Magnetization curves of an Ising model on the oblique lattice, with J₁, J₂, J₃, J₄ and J₅

The infinite oblique lattice consists of the integer points (x, y), with metric R² = 3x² + 2xy + 4y². Each site has a spin σ = ±1, and H = Σ J σᵢσⱼ, counting each pair once, with couplings labelled by symmetry class.

class | R² | example | pairs per site
1 | 3 | (0,0) to (1,0) | 1
2 | 4 | (0,0) to (0,1) | 1
3 | 5 | (1,0) to (0,1) | 1
4 | 9 | (0,0) to (1,1) | 1
5 | 12 | (2,0) to (0,1), no site at its midpoint | 1

Bound the least energy per site E₀ at each magnetization M from 0 to 1, for (J₁, J₂, J₃, J₄, J₅) = (20, 10, −9, 9, −3), (12, −10, 7, −4, 3), (3, 1, 1, 2, 1), (8, 2, 6, −1, 2) and (10, 10, 2, 5, 5).

With spatial averages M = ⟨σ⟩ and C = ⟨σᵢσⱼ⟩, the energy per site is E = J₁C₁ + J₂C₂ + J₃C₃ + J₄C₄ + J₅C₅. An inequality that holds in every state of a small cluster can be averaged over all the cluster's symmetry images. That makes it a linear constraint on these moments in any configuration, periodic or not. Below, a, b, c, … are the values on a cluster's sites, in order, and brackets give the classes of their pairs. Coexisting domains of two structures attain the chord between their points (M, E). Kanamori's method proves a chord to be E₀ by writing E minus the chord as a sum of nonnegative terms.

For (20, 10, −9, 9, −3), E = 20C₁ + 10C₂ − 9C₃ + 9C₄ − 3C₅. A search of periodic cells suggests these structures, with moments (M, C₁, C₂, C₃, C₄, C₅):
I: σ = −1 only where x + y ≡ 0 mod 2 (2-site cell); (0, −1, −1, 1, 1, −1); E = −27
II: σ = −1 only where x + y ≡ 0 mod 3 (3-site cell); (1/3, −1/3, −1/3, 1, −1/3, −1/3); E = −21
III: σ = +1 everywhere; (1, 1, 1, 1, 1, 1); E = 27

On the pair a (0,0), b (0,1) [in class 2], L₁ = ⟨(1−a)(1−b)⟩ = 1 − 2M + C₂ ≥ 0.
On (0,0), (1,0) [in class 1], L₂ = ⟨(1−a)(1−b)⟩ = 1 − 2M + C₁ ≥ 0.
On the triangle a (1,0), b (2,0), c (0,1) [ab in class 1; ac in 3; bc in 5], ⟨(a+b−c)²⟩ = 3 + 2C₁ − 2C₃ − 2C₅ ≥ 1, as the sum is odd, so L₃ = 1 + C₁ − C₃ − C₅ ≥ 0.
On (0,0), (1,0), (1,1) [ab in 1; bc in 2; ac in 4], (a+b+c)² ≥ 1 gives L₄ = 1 + C₁ + C₂ + C₄ ≥ 0.
Chord I–II is exact, as E − (18M − 27) = L₁ + 8L₂ + 3L₃ + 9L₄ + 6(1 − C₃) ≥ 0.
On (0,0), (1,1) [in class 4], L₅ = ⟨(1−a)(1−b)⟩ = 1 − 2M + C₄ ≥ 0.
Chord II–III is exact, as E − (72M − 45) = 10L₁ + 17L₂ + 3L₃ + 9L₅ + 6(1 − C₃) ≥ 0.

So in a field, with energy E − hM, M = 0 for 0 < h < 18, M = 1/3 for 18 < h < 72 and M = 1 for h > 72. A linear program at fixed M also bounds E₀, starting from the range that the one-site moment leaves each term alone (Fréchet's inequalities). The table gives its bound at the M of I and II as larger clusters are admitted, and the worst gap there, relative to the 27 by which I beats a random arrangement with the same M, which has E = 0.

M | 0 | 1/3 | gap
each term alone (Fréchet) | −51 | −25 | 89%
plus L on ≤ 3 sites | −27 | −21 | 0

For (12, −10, 7, −4, 3), E = 12C₁ − 10C₂ + 7C₃ − 4C₄ + 3C₅. The candidates are:
IV: σ = −1 only where x ≡ 0 mod 2 (2-site cell); (0, −1, 1, −1, −1, 1); E = −22
V: σ = −1 only where x ≡ 0 mod 3 (3-site cell); (1/3, −1/3, 1, −1/3, −1/3, −1/3); E = −16
III: M = 1, E = 8

On (1,0), (0,1) [in class 3], L₆ = ⟨(1−a)(1−b)⟩ = 1 − 2M + C₃ ≥ 0.
On the sites of L₄, (a+b−c)² ≥ 1 gives L₇ = 1 + C₁ − C₂ − C₄ ≥ 0.
On the sites of L₃, (a+b+c)² ≥ 1 gives L₈ = 1 + C₁ + C₃ + C₅ ≥ 0.
Chord IV–V is exact, as E − (18M − 22) = 5L₂ + 4L₆ + 4L₇ + 3L₈ + 6(1 − C₂) ≥ 0.
On (2,0), (0,1) [in class 5], L₉ = ⟨(1−a)(1−b)⟩ = 1 − 2M + C₅ ≥ 0.
Chord V–III is exact, as E − (36M − 28) = 8L₂ + 7L₆ + 4L₇ + 3L₉ + 6(1 − C₂) ≥ 0.
So M = 0 for 0 < h < 18, M = 1/3 for 18 < h < 36 and M = 1 for h > 36. At M = 0 the linear program's bound, with Fréchet's inequalities always kept, drops from −22 to −30 without L₇ and −28 without L₈. No other single L matters there.

For (3, 1, 1, 2, 1), E = 3C₁ + C₂ + C₃ + 2C₄ + C₅. The candidates are:
IV: M = 0, E = −4
VI: σ = −1 only where 2x + y ≡ 0, 1 mod 5 (5-site cell); (1/5, −3/5, 1/5, 1/5, −3/5, −3/5); E = −16/5
VII: σ = −1 only where 2x + y ≡ 0 mod 4 (4-site cell); (1/2, 0, 0, 0, 0, 0); E = 0
III: M = 1, E = 8

Chord IV–VI is exact, as E − (4M − 4) = L₂ + L₄ + L₅ + L₈ ≥ 0.
On the parallelogram a (0,0), b (1,0), c (−1,1), d (0,1) [ab, cd in 1; ad in 2; ac, bd in 3; bc in 5], ⟨(a+b+c+d−1)²⟩ = 5 − 8M + 4C₁ + 2C₂ + 4C₃ + 2C₅ ≥ 1, so L₁₀ = 2 − 4M + 2C₁ + C₂ + 2C₃ + C₅ ≥ 0.
On the parallelogram a (0,0), b (1,0), c (0,1), d (1,1) [ab, cd in 1; ac, bd in 2; bc in 3; ad in 4], ⟨(a+b+c+d−1)²⟩ = 5 − 8M + 4C₁ + 4C₂ + 2C₃ + 2C₄ ≥ 1, so L₁₁ = 2 − 4M + 2C₁ + 2C₂ + C₃ + C₄ ≥ 0.
Chord VI–VII is exact, as E − ((32/3)M − 16/3) = (5/3)L₂ + (5/3)L₅ + (2/3)L₉ + (1/3)L₁₀ + (1/3)L₁₁ ≥ 0.
Chord VII–III is exact, as E − (16M − 8) = L₁ + 3L₂ + 2L₅ + L₆ + L₉ ≥ 0.
So M = 0 for 0 < h < 4, M = 1/5 for 4 < h < 32/3, M = 1/2 for 32/3 < h < 16 and M = 1 for h > 16. At M = 0 the linear program's bound drops from −4 to −5 without L₄ and −5 without L₈. No other single L matters there.

For (8, 2, 6, −1, 2), E = 8C₁ + 2C₂ + 6C₃ − C₄ + 2C₅. The candidates are:
IV: M = 0, E = −9
VIII: σ = −1 only where x − y ≡ 0 mod 3 (3-site cell); (1/3, −1/3, −1/3, −1/3, 1, 1); E = −13/3
IX: σ = −1 only where x − y ≡ 0 mod 4 (4-site cell); (1/2, 0, 0, 0, 1, 0); E = −1
III: M = 1, E = 17

Chord IV–VIII is exact, as E − (14M − 9) = L₂ + L₇ + 3L₁₀ + (1 − C₅) ≥ 0.
Chord VIII–IX is exact, as E − (20M − 11) = 4L₂ + 2L₆ + 2L₁₀ + (1 − C₄) ≥ 0.
Chord IX–III is exact, as E − (36M − 19) = 2L₁ + 8L₂ + 6L₆ + 2L₉ + (1 − C₄) ≥ 0.
So M = 0 for 0 < h < 14, M = 1/3 for 14 < h < 20, M = 1/2 for 20 < h < 36 and M = 1 for h > 36. At M = 0 the linear program's bound drops from −9 to −11 without L₇ and −11 without L₁₀. No other single L matters there.

For (10, 10, 2, 5, 5), E = 10C₁ + 10C₂ + 2C₃ + 5C₄ + 5C₅. The candidates are:
I: M = 0, E = −18
II: M = 1/3, E = −8
VII: M = 1/2, E = 0
III: M = 1, E = 32

Chord I–II is exact, as E − (30M − 18) = 3L₁ + 3L₂ + 3L₄ + 5L₉ + 2L₁₁ ≥ 0.
Chord II–VII is exact, as E − (48M − 24) = 6L₁ + 6L₂ + 3L₅ + 5L₉ + 2L₁₁ ≥ 0.
Chord VII–III is exact, as E − (64M − 32) = 10L₁ + 10L₂ + 5L₅ + 2L₆ + 5L₉ ≥ 0.
So M = 0 for 0 < h < 30, M = 1/3 for 30 < h < 48, M = 1/2 for 48 < h < 64 and M = 1 for h > 64.

The searches whose results were kept took 0.02 s, with candidate clusters and inequalities already listed.